An image state above a dielectric film in a pressing field

A film of thickness d = 20 and permittivity 2 lies on a metal, so v = (1/12)/z + (2/9)Σ (−1/3)ⁿ⁻¹/(z + 20n) over n ≥ 1. In atomic units H = −½ d²/dz² + V on the continuum z > 0, with a hard wall at 0 and V = −v + 0.0002z. Enclose E, the second level.

Bounds are rounded outwards (lower ones down, upper ones up), and coefficients so as to raise the parabola. Gaps and percentages come from the printed numbers.

Near 0, v ≈ (1/12)/z + 0.009589, and far out v ≈ 0.25/z − 2.5/z². Since V ≥ −0.25/z, the Coulomb level with one node, n = 2, gives E ≥ −0.25²/(2·2²) = −1/128. V is concave in z², so it lies below the parabola −0.004989 + 0.000005214z² that touches at z = 33. Its frequency is ω = √0.000010428, so E ≤ −0.004989 + 3.5ω ≤ 0.006314.

Some values, each from the unrounded v:
z | z·v | V | parabola
0.8 | 0.0907 | −0.113 | −0.00499
3 | 0.108 | −0.0354 | −0.00494
7 | 0.132 | −0.0175 | −0.00473
10 | 0.145 | −0.0125 | −0.00447
20 | 0.175 | −0.00473 | −0.00290
30 | 0.191 | −3.80e-4 | −2.96e-4
40 | 0.202 | 0.00295 | 0.00335
70 | 0.219 | 0.0109 | 0.0206
100 | 0.228 | 0.0177 | 0.0472

Temple's E ≥ ⟨H⟩ − variance/(ρ − ⟨H⟩) needs a floor ρ under all but two levels. Counting nodes in a staircase below V gives ρ = 0.00851.

Lehmann's and Ritz's bounds from z (1 + (α − 1/12)z)exp(−αz), with a geometric sequence of α chosen afresh in each row. The moments (uncertified) are Ritz's, and the variance is that of the mixture with the highest Temple bound. Gaps are relative to the last ⟨v⟩.
functions | first α | ratio | ⟨z⟩ | ⟨v⟩ | variance | lower | upper | gap/⟨v⟩ | seconds, given the α
2 | 0.11 | 1.2 | 31.0 | 0.00849 | 2.1e-6 | 0.00291 | 0.00332 | 0.046 | 0.03
3 | 0.12 | 1.3 | 29.5 | 0.00867 | 4.9e-7 | 0.003085 | 0.003178 | 0.011 | 0.02
4 | 0.1 | 1.2 | 28.4 | 0.00882 | 2.5e-7 | 0.003111 | 0.003129 | 0.0020 | 0.03
6 | 0.09 | 1.2 | 28.3 | 0.00884 | 3.7e-8 | 0.0031216 | 0.0031238 | 2.5e-4 | 0.03
9 | 0.1 | 1.2 | 28.3 | 0.00883 | 1.5e-10 | 0.003123434 | 0.003123460 | 2.9e-6 | 0.05
13 | 0.08 | 1.2 | 28.3 | 0.00883 | 1.4e-11 | 0.0031234540 | 0.0031234563 | 2.6e-7 | 0.06

So 0.0031234540 ≤ E ≤ 0.0031234563. Half of the variance comes from z < 27 with two functions, and from z < 90 with 13. Relative to ⟨v⟩, the earlier lower bound falls short of the best upper one by 124% (Coulomb).

Some low levels:
level | parabola | lower | upper
1 | −0.00284 | −0.0064054 | −0.0064053
2 | 0.006314 | 0.0031234 | 0.0031235
3 | 0.011828 | 0.0086894 | 0.0086897
4 | 0.016226 | 0.0130487 | 0.0130507